Relaxation rate of a birth–death process with pairwise autocatalysis

A count n = 0, 1, 2, … rises by one at rate b(n) = 3 + n(n − 1) (inflow + pairwise autocatalysis) and falls by one at rate d(n) = 2n + 0.2n(n − 1)(n − 2) (decay + three-body loss). Bound the generator's gap Δ, with no cut-off on n.

Bounds are rounded outwards (lower ones down, upper ones up), and the constant B in Hardy's inequality is rounded up. Percentages come from the printed bounds.

For any observable f, the differences f(n+1) − f(n) decay under a tridiagonal matrix whose row n is −d(n), a(n) = b(n) + d(n+1), −b(n+1). Constants drop out, so its lowest level is Δ. A positive trial vector with successive ratios v(n) gives Chen's Barta-type bound Δ ≥ inf κ(n), κ = a(n) − d(n)/v(n−1) − b(n+1)v(n).
With v = 1, κ = 0.6n² − 2.6n + 2, and runs 2, 0, −0.8, −0.4, 1.2, 4, …. Its least value is at n = 2, and gives no bound.

From π(n+1)/π(n) = b(n)/d(n+1), the equilibrium π runs 0.171, 0.256, 0.192, 0.133, 0.094, 0.064, 0.041, 0.024, 0.013, 0.0065, 0.0030, …, with median 2. Hardy's inequality gives Δ ≥ 1/(4B), where B is the largest product of a tail's probability and the resistance Σ1/(πb) between it and the median. From the unrounded π, the largest on each side are 0.171 × 3.25 for n ≤ 0 and 0.247 × 1.87 for n ≥ 4. So Δ ≥ 1/(4 × 0.556) ≥ 0.449.

To force κ ≥ x, take p(n) = b(n+1)v(n) from the pivots p(n) = a(n) − x − b(n)d(n)/p(n−1):
n | b | d | a | p at x = 1.44, rounded down | at 1.45, up
0 | 3 | 0 | 5 | 3.56 | 3.55
1 | 3 | 2 | 7 | 3.874 | 3.86
2 | 5 | 4 | 12.2 | 5.597 | 5.569
3 | 9 | 7.2 | 21.8 | 8.782 | 8.715
4 | 15 | 12.8 | 37 | 13.69 | 13.52
5 | 23 | 22 | 59 | 20.59 | 20.13
6 | 33 | 36 | 89 | 29.86 | 28.54
7 | 45 | 56 | 128.2 | 42.36 | 38.46
8 | 59 | 83.2 | 177.8 | 60.47 | 48.72
9 | 75 | 118.8 | 239 | 90.21 | 54.67
10 | 93 | 164 | 313 | 142.4 | 32.57
11 | 113 | 220 | 401 | – | −363.7
As p(10) ≥ b(11), continue with v = 1. Then κ(11 + j) − 1.44 ≥ 0.6j² + 10.6j + 44.56 ≥ 0, so Δ ≥ 1.44. The pivot −363.7 shows that a finite block has a level at or below 1.45, so Δ ≤ 1.45.

The same two tests, with x optimized:
pivots kept | tail v | Δ ≥ | Δ ≤ | width over the best upper bound | seconds
2 | 1 | none | 3.36 | – | 0.02
5 | 1 | 0.191 | 1.79 | 110% | 0.03
7 | 1 | 1.21 | 1.540 | 23% | 0.04
9 | 1 | 1.423 | 1.467 | 3.0% | 0.02
11 | 1 | 1.4450 | 1.4505 | 0.38% | 0.05
14 | 1 | 1.44724 | 1.44742 | 0.012% | 0.04
16 | 1 | 1.44729 | 1.44731 | 0.0014% | 0.05

So 1.44729 ≤ Δ ≤ 1.44731, a width of 0.0014% of the upper bound. Hardy reaches 31% of that bound. The test function n has ⟨b⟩/Var n ≈ 10.54/4.308, about 1.69 times that bound (uncertified).